Barta's rule for spinless fermions on a strip of three triangles

The bonds ⟨ij⟩ are 1–2, 1–3, 2–3, 2–4, 3–4, 3–5, 4–5. N fermions have H = Σ [V nᵢnⱼ − t(cᵢ†cⱼ + cⱼ†cᵢ)]. Does Barta's rule, that E₀ ≥ min Hψ/ψ for positive ψ, apply to the lowest level E₀ of the sector named? Enclose that level.
  (a) N = 3; t = −1 on 2–3, 3–4 and −2 elsewhere; V = 4 on 2–4 and 2 elsewhere; even under the site swap (1 5)(2 4)
  (b) N = 3; t = 1 on 1–2, 4–5, −2 on 2–3, 3–4 and 2 elsewhere; V = 2 on 2–3, 3–4 and 1 elsewhere; odd under the site swap (1 5)(2 4)

Bounds are rounded outwards (lower ones down, upper ones up). Percentages come from the rounded numbers as printed.

(a) Label each site by its occupation, and order the creation operators by site. A symmetry relabels them, and reordering gives a sign. The amplitudes (with their weights) are ψ₁ on 11100 (2), ψ₂ on 11010 (2), ψ₃ on 11001 (2), ψ₄ on 10110 (2). Configurations unrelated to these vanish in this sector. The weight w counts the configurations that share an amplitude, up to a sign. H is symmetric for the squared norm Σ wψ², and ⟨H⟩ = Σ wψ(Hψ)/Σ wψ². Now
  (Hψ)₁ = 6ψ₁ + ψ₂ + 2ψ₃ − 2ψ₄
  (Hψ)₂ = ψ₁ + 6ψ₂ + 2ψ₃ + ψ₄
  (Hψ)₃ = 2ψ₁ + 2ψ₂ + 2ψ₄
  (Hψ)₄ = −2ψ₁ + ψ₂ + 2ψ₃ + 4ψ₄
The rule needs every off-diagonal element of H to be negative or zero. Around ψ₂ → ψ₁ → ψ₃ → ψ₂ the elements are 1, 2, 2. An odd number are positive, and changing the signs of amplitudes keeps the elements' product. So they cannot all be made negative, and the rule does not apply.

For an upper bound, ψ = (−4, −2, 12, −5) has Hψ = (8, 3, −22, 10) and ⟨H⟩ = (−64 − 12 − 528 − 100)/(32 + 8 + 288 + 50) = −352/189 ≤ −1.8624. Yet (1, 3, 1, 1) goes to (9, 22, 10, 7), from which the rule would give the false E₀ ≥ 7.

Making every off-diagonal element negative can only lower E₀, as replacing ψ by |ψ| shows, and then the rule holds. That matrix maps (4, 4, 10, 5) to (−10, −5, −26, −12), so E₀ ≥ −13/5 = −2.6. Completing squares keeps the signs:
  ⟨ψ|H + 2|ψ⟩ = 4(ψ₁ + ψ₂ + ψ₃ + ψ₄)² + (1/2)(−4ψ₁ − ψ₂ + 4ψ₄)² + 4(ψ₁ − ψ₂)² + (15/2)ψ₂² ≥ 0,
so E₀ ≥ −2.

Hence −2 ≤ E₀ ≤ −1.8624, a gap of 3.6% of the trial energy's depth below the best unsymmetrized configuration (at 2). Numerically (uncertified) E₀ ≈ −1.8640, so the lower bound has 99% of the slack.

(b) The amplitudes (with their weights) are ψ₁ on 11100 (2), ψ₂ on 11010 (2), ψ₃ on 11001 (2), ψ₄ on 10110 (2), ψ₅ on 10101 (1), ψ₆ on 01110 (1). Now
  (Hψ)₁ = 4ψ₁ + 2ψ₂ − 2ψ₃ + 2ψ₄
  (Hψ)₂ = 2ψ₁ + 2ψ₂ − ψ₃ + 2ψ₄ + 2ψ₆
  (Hψ)₃ = −2ψ₁ − ψ₂ − ψ₃ + 2ψ₄ + 2ψ₅
  (Hψ)₄ = 2ψ₁ + 2ψ₂ + 2ψ₃ + 3ψ₄ − ψ₅ − ψ₆
  (Hψ)₅ = 4ψ₃ − 2ψ₄ + 2ψ₅
  (Hψ)₆ = 4ψ₂ − 2ψ₄ + 5ψ₆
Around ψ₂ → ψ₁ → ψ₃ → ψ₂ the elements are 2, −2, −1, so again the rule does not apply.

For an upper bound, ψ = (2, 2, 7, −4, −5, −2) has Hψ = (−10, −11, −31, 17, 26, 6) and ⟨H⟩ = (−40 − 44 − 434 − 136 − 130 − 12)/(8 + 8 + 98 + 32 + 25 + 4) = −796/175 ≤ −4.5485. Yet (1, 1, 1, 1, 3, 1) goes to (6, 7, 4, 5, 8, 7), from which the rule would give the false E₀ ≥ 8/3.

With its off-diagonal elements made negative, H maps (6, 7, 12, 8, 9, 5) to (−30, −36, −65, −40, −46, −19), so E₀ ≥ −65/12 ≥ −5.4167. Better,
  ⟨ψ|H + 5|ψ⟩ = (2/5)(2ψ₂ − ψ₄ + 5ψ₆)² + (1/7)(4ψ₃ − 2ψ₄ + 7ψ₅)² + (2/9)(9ψ₁ + 2ψ₂ − 2ψ₃ + 2ψ₄)² + (1/4788)(−35ψ₂ + 152ψ₃ + 190ψ₄)² + (1/660)(53ψ₂ + 66ψ₄)² + (8777/1254)ψ₂² ≥ 0,
so E₀ ≥ −5.

Hence −5 ≤ E₀ ≤ −4.5485, a gap of 8.1% of the trial energy's depth below the best unsymmetrized configuration (at 1). Numerically E₀ ≈ −4.5669, so the lower bound has 96% of the slack.